Error bounds on the C3–C4 π bond order in NH₂CHCHCHO

C₃H₅NO is the planar all-trans zigzag NH₂–CH–CH–CH–O, numbered 1 to 5 in that order. Its chain bonds lie in the yz plane at ±30° to +y, with the even atoms towards +z, and all its angles are 120°. It has N1–C2 = 1.36, C2–C3 = 1.37, C3–C4 = 1.45, C4–O5 = 1.22, N–H = 1.01 and C–H = 1.09 Å. Ĥ is the Coulomb Hamiltonian of 6 π electrons (32 more are frozen) in 5 orbitals: π₁² π₂² π₃² of Hartree–Fock (RHF) in cc-pVDZ, and the 2 virtual π combinations closest to the STO-3G space. Its rounded integrals define a finite-basis problem, not the continuum one. Energies are in mEh, with totals counted from E(RHF) = −245.817 Eh. The Fock levels are π₁ −536 (39% on N1), π₂ −493 (43% on O5), π₃ −317 (46% on C3), π₄ 206 (38% on C2) and π₅ 378. Percentages are uncertified weights of orbitals on atoms and, below, of vectors in excitations i → a of the RHF determinant (only the largest are listed).

ψ is the lowest of 50 ¹A′ states (in Cs), and A is the C3–C4 π bond order, ½(u†v + v†u) summed over spin, for their atomic p_x orbitals u and v. Operators are projected on these states. Atomic orbitals are the valence STO-3G functions, projected on the active orbitals and Löwdin-orthogonalized. Enclose ⟨A⟩ in ψ from the means E, a and standard deviations σ, Δ of Ĥ, A in trial states φ: the normalized Møller–Plesset wavefunctions through a given order. A sharp floor under the second level may be used. Bounds are rounded outwards. Widths are taken from the printed bounds; other table entries, intermediate steps and diagnostics use unrounded values.

As an exception, ratios quoted in the text come from the printed numbers. Bounds on sin θ and the margin after ± are rounded up, and the worst-case cos θ down.

The one-electron matrix of A has the rounded eigenvalues −0.5, 0 (×3), 0.5. Filling the unrounded ones from either end with 3 pairs gives A₋ = −1 ≤ A ≤ A₊ = 1. Shell by shell, RHF gives 2×0.1262 (π₁) + 2×0.0447 (π₂) + 2×0.0238 (π₃) ≈ 0.389. The determinant's Δ² = 2×0.189² (π₃ → π₅) + 2×0.186² (π₃ → π₄) + 2×0.143² (π₁ → π₄) + 2×0.119² (π₂ → π₅) + 2×0.0891² (π₂ → π₄) + … ≈ 0.475², and its σ² = 199² is 15% π₁ π₂ → π₄ π₅, 13% π₂² → π₄² and 12% π₃² → π₄². The second ¹A′ level (88% π₃ → π₄), rounded down, is β = 270. A verified Cholesky factorization of Ĥ − β plus a rank-one term proves that only ψ lies below it (this step needs the whole matrix, and is not timed below).

Write ψ = φ cos θ + χ sin θ, with χ ⊥ φ. Any admixture of levels above β adds to the spread of φ's energy, so (Temple, Eckart) tan θ ≤ σ/(β − E), which for order 1 is 79.48/(270 + 37.2): at worst, sin θ = 0.2505 and cos θ = 0.9681. If B ⪰ 0 has mean b in φ, Cauchy–Schwarz gives ⟨B⟩ ≥ ⟨ψ|B|φ⟩²/b ≥ (b cos θ − Δ sin θ)²/b for a positive bracket (Weinhold). Here a = 0.386 and Δ = 0.4724. For B = A + 1 the bracket is 1.386×0.9681 − 0.4724×0.2505 = 1.223, so ⟨A⟩ ≥ −1 + 1.223²/1.386 ≈ 0.07. For B = 1 − A the bracket is 0.614×0.9681 − 0.4724×0.2505 = 0.476, so ⟨A⟩ ≤ 1 − 0.476²/0.614 ≈ 0.64. Without Δ, the bound a ± (A₊ − A₋) sin θ = 0.386 ± 0.501 is 1.8 times as wide.

The same steps for each trial state, with the milliseconds taken to find it, give:
φ | dimension | ms | E | σ | a | Δ | sin θ ≤ | lower | upper
RHF | 1 | <0.1 | 0.0 | 199 | 0.389 | 0.475 | 0.593 | −0.50 | 0.93
order 1 | 28 | 0.1 | −37.2 | 79.5 | 0.386 | 0.472 | 0.251 | 0.07 | 0.64
order 2 | 50 | 0.2 | −43.8 | 39.1 | 0.375 | 0.477 | 0.124 | 0.23 | 0.50
order 3 | 50 | 0.2 | −45.5 | 20.8 | 0.367 | 0.482 | 0.0657 | 0.29 | 0.44
order 4 | 50 | 0.2 | −46.0 | 11.1 | 0.362 | 0.485 | 0.0353 | 0.325 | 0.396
order 6 | 50 | 0.3 | −46.1 | 3.07 | 0.358 | 0.488 | 0.00972 | 0.348 | 0.368
order 8 | 50 | 0.4 | −46.1 | 0.765 | 0.3574 | 0.489 | 0.00243 | 0.3550 | 0.3598

The RHF value, 0.38941, is first excluded by order 6, and order 8 proves that correlation in this space lowers ⟨A⟩ by 0.0296 to 0.0345. The width at order 8 is 15% of 0.0318, the distance from RHF's 0.3894 to the uncertified true 0.3576.

Diagonalization (uncertified) gives E₀ = −46.12 and ⟨A⟩ = 0.35765, and locates the slack. For some of the trial states, the table compares the bound on sin θ that an exact E₀ would allow with the true value, and then shows what the error χ is made of and how much it changes ⟨A⟩:
φ | E − E₀ | Eckart's √((E − E₀)/(β − E₀)) | true sin θ | χ | unsigned cosine of χ and (A − a)φ | linear term, sin 2θ ⟨χ, Aφ⟩ | ⟨A⟩ − a
order 1 | 8.9 | 0.17 | 0.12 | 62% doubles | 0.24 | −0.028 | −0.028
order 2 | 2.3 | 0.086 | 0.067 | 46% doubles | 0.28 | −0.018 | −0.018
order 3 | 0.63 | 0.045 | 0.036 | 44% singles | 0.27 | −0.0091 | −0.0090
order 4 | 0.17 | 0.024 | 0.018 | 42% doubles | 0.22 | −0.0039 | −0.0039
order 6 | 0.011 | 0.0060 | 0.0044 | 48% doubles | 0.048 | −0.00020 | −0.00020

At order 2, the bound on sin θ is 1.9 times the truth: it allows for an error only 316 above E₀, while the root-mean-square excitation is 582.

With order 8's sin θ ≤ 0.00243, the same quantity at some other places is bounded too:
place | range | RHF | a | Δ | lower | upper
N1–C2 | [−1, 1] | 0.4692 | 0.4407 | 0.447 | 0.4385 | 0.4430
C2–C3 | [−1, 1] | 0.8233 | 0.7995 | 0.378 | 0.7976 | 0.8014
C4–O5 | [−1, 1] | 0.8665 | 0.8402 | 0.383 | 0.8383 | 0.8421

This proves the order C3–C4 < N1–C2 < C2–C3 < C4–O5.

Varying N1–C2, with new orbitals, order 8 gives:
N1–C2 | β − E | σ | sin θ ≤ | range | a | Δ | lower | upper
1.20 Å | 310 | 0.631 | 0.00204 | [−1, 1] | 0.3973 | 0.480 | 0.3953 | 0.3993
1.36 Å | 316 | 0.765 | 0.00243 | [−1, 1] | 0.3574 | 0.489 | 0.3550 | 0.3598
1.50 Å | 326 | 0.795 | 0.00244 | [−1, 1] | 0.3343 | 0.493 | 0.3318 | 0.3368
1.60 Å | 333 | 0.799 | 0.00240 | [−1, 1] | 0.3230 | 0.495 | 0.3205 | 0.3254

So ⟨A⟩ falls at each step from 1.20 Å to 1.60 Å.